Stark shift of methyl vinyl ketone at 100 kV/cm

Treat methyl vinyl ketone (SMILES C=CC(C)=O), with the dihedral O–C–C–C near 180°, as a rigid rotor with principal axes a, b and c, ignoring nuclear spin and any torsion or inversion (whose tunnelling can average away a component of a real dipole). Its calculated dipole (B3LYP/def2-SVPD) is 2.73 D along the a axis and 2.05 D along the b axis. With no angular momentum about the field, a state is a function of the field's direction n = (x, y, z) in the frame (a, b, c). In GHz, with its rounded rotational constants, a coupling of 0.5034 per D·kV/cm and L = −i n×∇ on the unit sphere,

H = 8.91 L_x² + 4.23 L_y² + 2.92 L_z² − 137x − 103y.

Bound its lowest eigenvalue E, and how well 100 kV/cm orients the dipole. All claims are about this model, not about experiment.

Bounds, including derived ones and any figure marked "at least", are rounded outwards (lower ones down, upper ones up), and the field term's minimum is rounded down. Gaps and percentages come from the printed bounds.

The field term alone gives E ≥ −171.401. To use the kinetic energy, take Barta's bound E ≥ min Hψ/ψ with ψ = exp(k·n). The linear part of this local energy is (7.15k_x − 137)x + (11.83k_y − 103)y, when k_z = 0, and the rest is −8.91(n×k)_x² − 4.23(n×k)_y² − 2.92(n×k)_z². Cancelling the linear part, with k ≈ (19.2, 8.71, 0), proves E ≥ −2229, worse than before. The better choice k = (3.1, 2, 0) has

Hψ/ψ ≈ −114.835x − 79.34y − 11.68x² + 36.208xy − 28.061y² − 76.29z².

Add 76.3(x² + y² + z² − 1), which is zero, and complete the squares:

64.62(x + 0.2802y − 0.8885)² + 43.17(y − 0.5463)² + 0.0097z² − 140.203.

Done in exact fractions, this gives E ≥ −140.21.

From above, k = (3.7, 2.5, 0) has |⟨n⟩| = coth 2|k| − 1/(2|k|) = 0.8880286, with |k| = 4.465423, and energy (0.8880286/4.465423)(3.575·3.7² + 5.915·2.5² − 137·3.7 − 103·2.5). Hence E ≤ −134.92.

For a convergent ladder, keep the spherical harmonics up to J, and within the rest replace the field term by its minimum, about −171.401. That lowers H and leaves only shell J + 1 coupled; higher shells lie above 2.92(J + 2)(J + 3) − 171.401. At J = 0 the coupled levels solve E = −137²/[3(−164.3 − E)] − 103²/[3(−159.6 − E)], the rest of shell 1 lies at −158.3, and the bound is the least of all these.

J | lower | Ritz (upper) | gap/|E| | time
0 | −210 | 0 | 155% | 6 ms
1 | −197 | −94 | 76% | 5 ms
2 | −177 | −123 | 40% | 6 ms
3 | −154 | −132 | 16% | 7 ms
4 | −137.6 | −134.6 | 2.2% | 8 ms
5 | −135.40 | −135.17 | 0.17% | 10 ms
6 | −135.260 | −135.245 | 0.011% | 10 ms
7 | −135.25226 | −135.25146 | 0.00059% | 20 ms
8 | −135.25191 | −135.25187 | 3.0×10⁻⁵% | 20 ms
9 | −135.25190 | −135.25189 | 7.4×10⁻⁶% | 30 ms

So the exponentials miss E by 3.7% from below and 0.25% from above, and the ladder passes them at J = 4 and J = 5. Second-order perturbation theory, −(137²/7.15 + 103²/11.83)/3 = −1174, is too low by at least 1000. Harmonic libration about the field, with quanta 31.64 and 45.05, gives half their sum less 171.401, or −133.1, too high by at least 2.1. Taken alone, the dipole along a gives [−107.59, −107.58] and the dipole along b gives [−71.766, −71.765]; their sum is too low by at least 44.

E is concave in the field, and its slope against the relative field is −√(137² + 103²)⟨cos⟩, for the angle between dipole and field. At 99 and 101 kV/cm it is at least −133.73046 and −136.7743, against at most −135.25189 midway. So (−133.73046 + 135.25189)/0.01 ≤ √(137² + 103²)⟨cos⟩ ≤ (−135.25189 + 136.7743)/0.01, and for methyl vinyl ketone ⟨cos⟩ lies in [0.88764, 0.88822]. The last Ritz state has ⟨n⟩ = (0.737, 0.497, 0), uncertified, for a dipole along (0.799, 0.601, 0). The next eigenvalue of this H, 7.15 above E without a field, lies in [−100.9534, −100.9533] by the last row's matrices, which is 34.2984 to 34.2986 above it.

Gaps and ratios use the printed bounds unless stated. Intermediate decimals and uncertified values are each rounded from full precision. The comparisons with E use the table's best bounds, which are tighter than the worked exponentials'.